Casimir inequalities for a spin-(1, ½) Heisenberg strip with two sites, one triangle and one square per cell

Each cell n ∈ ℤ has spins aₙ and bₙ of lengths 1 and ½ (ħ = 1), and

H = Σₙ [aₙ·bₙ + aₙ·bₙ₊₁ + bₙ·aₙ₊₁ + aₙ·aₙ₊₂].

Bound the ground-state energy per cell, e, in exact rationals by adding angular momenta.

Bounds and percentage ranges are rounded outwards (lower ends down, upper ends up), but a fraction's decimal after ≈ is rounded to the nearest. The gap and percentages come from the printed bounds.

Averaged over n, let x = ⟨aₙ·bₙ⟩, y = ⟨aₙ·bₙ₊₁ + bₙ·aₙ₊₁⟩/2 and z = ⟨aₙ·aₙ₊₂⟩, so that e = x + 2y + z. A block here is two groups of spins, with one coupling inside each and one between them. The pairs in a group of total length A add up to [A(A + 1) − Σs(s + 1)]/2, and groups of lengths A ≥ B have a scalar product in [−B(A + 1), AB]. A block's lowest level, averaged over its images under the lattice's symmetries, is a linear inequality on the means, and a linear program combines these.

Single bonds give x ≥ −1, y ≥ −1 and z ≥ −2, so e ≥ −1 − 2 − 2 = −5.

Blocks of three spins:
- (a₁ + b₂ + a₃)² ≥ 3/4 (spin ½ or more) puts its three pairs' sum at or above (3/4 − 2×2 − 3/4)/2, so 2y + z ≥ −2 (the last optimum had −4).
Then e = x + (2y + z) ≥ −1 − 2 = −3. An optimal point is x = −1, y = −1/2, z = −1. Such blocks of four, five or six gain nothing in x, y and z alone.

Bring in the uncoupled p = ⟨aₙ·aₙ₊₁⟩, which must cancel in the end:
- With a₁ + a₂ + a₃ of length 0, 1, 2 or 3, 4 b₂·(a₁ + a₂ + a₃) + a₁·a₂ + a₁·a₃ + a₂·a₃ is at least 0 − 3 = −3, −4 − 2 = −6, −6 + 0 = −6 or −8 + 3 = −5, so 4x + 8y + z + 2p ≥ −6.
- a₃·(a₁ + b₃ + a₅) ≥ −1×(5/2 + 1), so x + 2z ≥ −7/2.
- With a₁ + a₃ of length 0, 1 or 2, −a₂·(a₁ + a₃) + a₁·a₃ is at least 0 − 2 = −2, −1 − 1 = −2 or −2 + 1 = −1, so z − 2p ≥ −2.
Then e = (1/5)(4x + 8y + z + 2p) + (1/5)(x + 2z) + (1/5)(2y + z) + (1/5)(z − 2p) ≥ −6/5 − 7/10 − 2/5 − 2/5 = −27/10 = −2.7. An optimal point is x = −7/10, y = −3/10, z = −7/5, p = 3/10.

Bring in the uncoupled q = ⟨aₙ·bₙ₊₂ + bₙ·aₙ₊₂⟩/2, r = ⟨aₙ·bₙ₊₃ + bₙ·aₙ₊₃⟩/2 and t = ⟨aₙ·aₙ₊₄⟩, which must cancel in the end:
- With a₁ + b₃ + a₅ of length ½, 3/2 or 5/2, 5 a₃·(a₁ + b₃ + a₅) + 2 (a₁·b₃ + a₁·a₅ + b₃·a₅) is at least −5 − 4 = −9, −25/2 − 1 = −27/2 or −35/2 + 4 = −27/2, so 5x + 10z + 4q + 2t ≥ −27/2.
- With b₁ + a₂ + a₄ of length ½, 3/2 or 5/2, −3 a₃·(b₁ + a₂ + a₄) + 2 (b₁·a₂ + b₁·a₄ + a₂·a₄) is at least −3/2 − 4 = −11/2, −9/2 − 1 = −11/2 or −15/2 + 4 = −7/2, so 2y + 2z − 6p − 3q + 2r ≥ −11/2.
- With a₁ + b₂ + a₅ of length ½, 3/2 or 5/2, 5 a₃·(a₁ + b₂ + a₅) + 2 (a₁·b₂ + a₁·a₅ + b₂·a₅) is at least −5 − 4 = −9, −25/2 − 1 = −27/2 or −35/2 + 4 = −27/2, so 7y + 10z + 2r + 2t ≥ −27/2.
- With a₁ + b₂ of length ½ or 3/2, −3 a₅·(a₁ + b₂) + 2 a₁·b₂ is at least −3/2 − 2 = −7/2 or −9/2 + 1 = −7/2, so 2y − 3r − 3t ≥ −7/2.
- With a₃ + a₄ of length 0, 1 or 2, −4 b₁·(a₃ + a₄) + a₃·a₄ is at least 0 − 2 = −2, −2 − 1 = −3 or −4 + 1 = −3, so p − 4q − 4r ≥ −3.
Then e = (71/384)(4x + 8y + z + 2p) + (5/96)(5x + 10z + 4q + 2t) + (61/384)(2y + z) + (1/16)(2y + 2z − 6p − 3q + 2r) + (1/960)(7y + 10z + 2r + 2t) + (17/480)(2y − 3r − 3t) + (1/192)(p − 4q − 4r) ≥ −71/64 − 45/64 − 61/192 − 11/32 − 9/640 − 119/960 − 1/64 = −1009/384 ≈ −2.6276. An optimal point is x = −241/384, y = −5/14, z = −9/7, p = 439/1344, q = 1031/2688, r = 803/1792, t = 123/256.

All two-group blocks of up to six among nine consecutive spins (ordered a₁, b₁, a₂, …), with 13 unknowns, give e ≥ −2.5258 from 11 inequalities, a separate certificate that is not printed. The uncoupled p, q, r and t were picked with hindsight, by trying subsets of the means in this program's certificate.

From above, take products of blocks in which two groups at full length are coupled to their least total spin. The projection theorem gives the moments, and a bond between blocks has their product. Periods of 1, 2, 3 and 4 cells were searched.
- Single spins, repeated every four cells: point a₁, a₂, b₃, b₄ up and b₁, b₂, a₃, a₄ down. Then x = −1/2, y = (−4×1/2 + 4×1/2)/8 = 0 and z = −1, so e ≤ −3/2 = −1.5.
- Pairs: nothing lower was found.
- Up to four spins, repeated every four cells: couple a₁ + a₂ (spin 2) with b₁ + b₂ (spin 1) to total spin 1, pointing up, so that, for example, ⟨a₁·b₁⟩ = −3/4, ⟨aᶻ₁⟩ = 3/4 and ⟨bᶻ₁⟩ = −1/4; likewise a₃ + a₄ with b₃ + b₄, pointing down. Then x = −3/4, y = (−4×3/4 + 4×3/16)/8 = −9/32 and z = −9/16, so e ≤ −15/8 = −1.875.

Numerically, weighted clusters of 10 spins certify e ≥ −2.365 (0.7 s for the best cluster tried), and a matrix-product state of bond dimension 32 certifies e ≤ −2.196 (2 s). The gap between the rational bounds −2.5258 (from all two-group blocks) and −15/8 is 0.651, about 30% of |e| ≈ 2.196. By the numerical bounds, the rational lower bound's own error is 24 to 51% of that gap.

The matrix-product state has x = −0.7877, y = −0.2138, z = −0.9809, p = 0.2181, q = 0.3071, r = 0.1719 and t = 0.4062 (uncertified). Its excess over −1009/384, which includes its own error, is the sum of each inequality's slack times its multiplier:

inequality | slack | multiplier | product
4x + 8y + z + 2p ≥ −6 | 0.5941 | 71/384 | 0.1098
5x + 10z + 4q + 2t ≥ −27/2 | 1.7933 | 5/96 | 0.0934
2y + z ≥ −2 | 0.5915 | 61/384 | 0.0940
2y + 2z − 6p − 3q + 2r ≥ −11/2 | 1.2245 | 1/16 | 0.0765
7y + 10z + 2r + 2t ≥ −27/2 | 3.3506 | 1/960 | 0.0035
2y − 3r − 3t ≥ −7/2 | 1.3381 | 17/480 | 0.0474
p − 4q − 4r ≥ −3 | 1.3021 | 1/192 | 0.0068

These products, from the rounded means, add up to 0.4314.

With coupling J on the z bonds, e = x + 2y + Jz. Keep to coupled pairs. Other blocks then matter too:
- b₁·(a₁ + a₂) ≥ −½×(2 + 1), so x + y ≥ −3/2.
- With a₁ + a₃ of length 0, 1 or 2, 4 b₂·(a₁ + a₃) + a₁·a₃ is at least 0 − 2 = −2, −4 − 1 = −5 or −6 + 1 = −5, so 8y + z ≥ −5.
- b₂·(a₁ + a₂ + a₃) ≥ −½×(3 + 1), so x + 2y ≥ −2.
- a₃·(a₁ + a₅) ≥ −1×(2 + 1), so z ≥ −3/2.

J | optimal x, y, z | e ≥
0 to 1 | −1, −1/2, −1 | −2 − J
1 to 3 | −1, −3/8, −5/4 | −7/4 − (5/4)J
3 to 4 | −1/2, −1/4, −3/2 | −1 − (3/2)J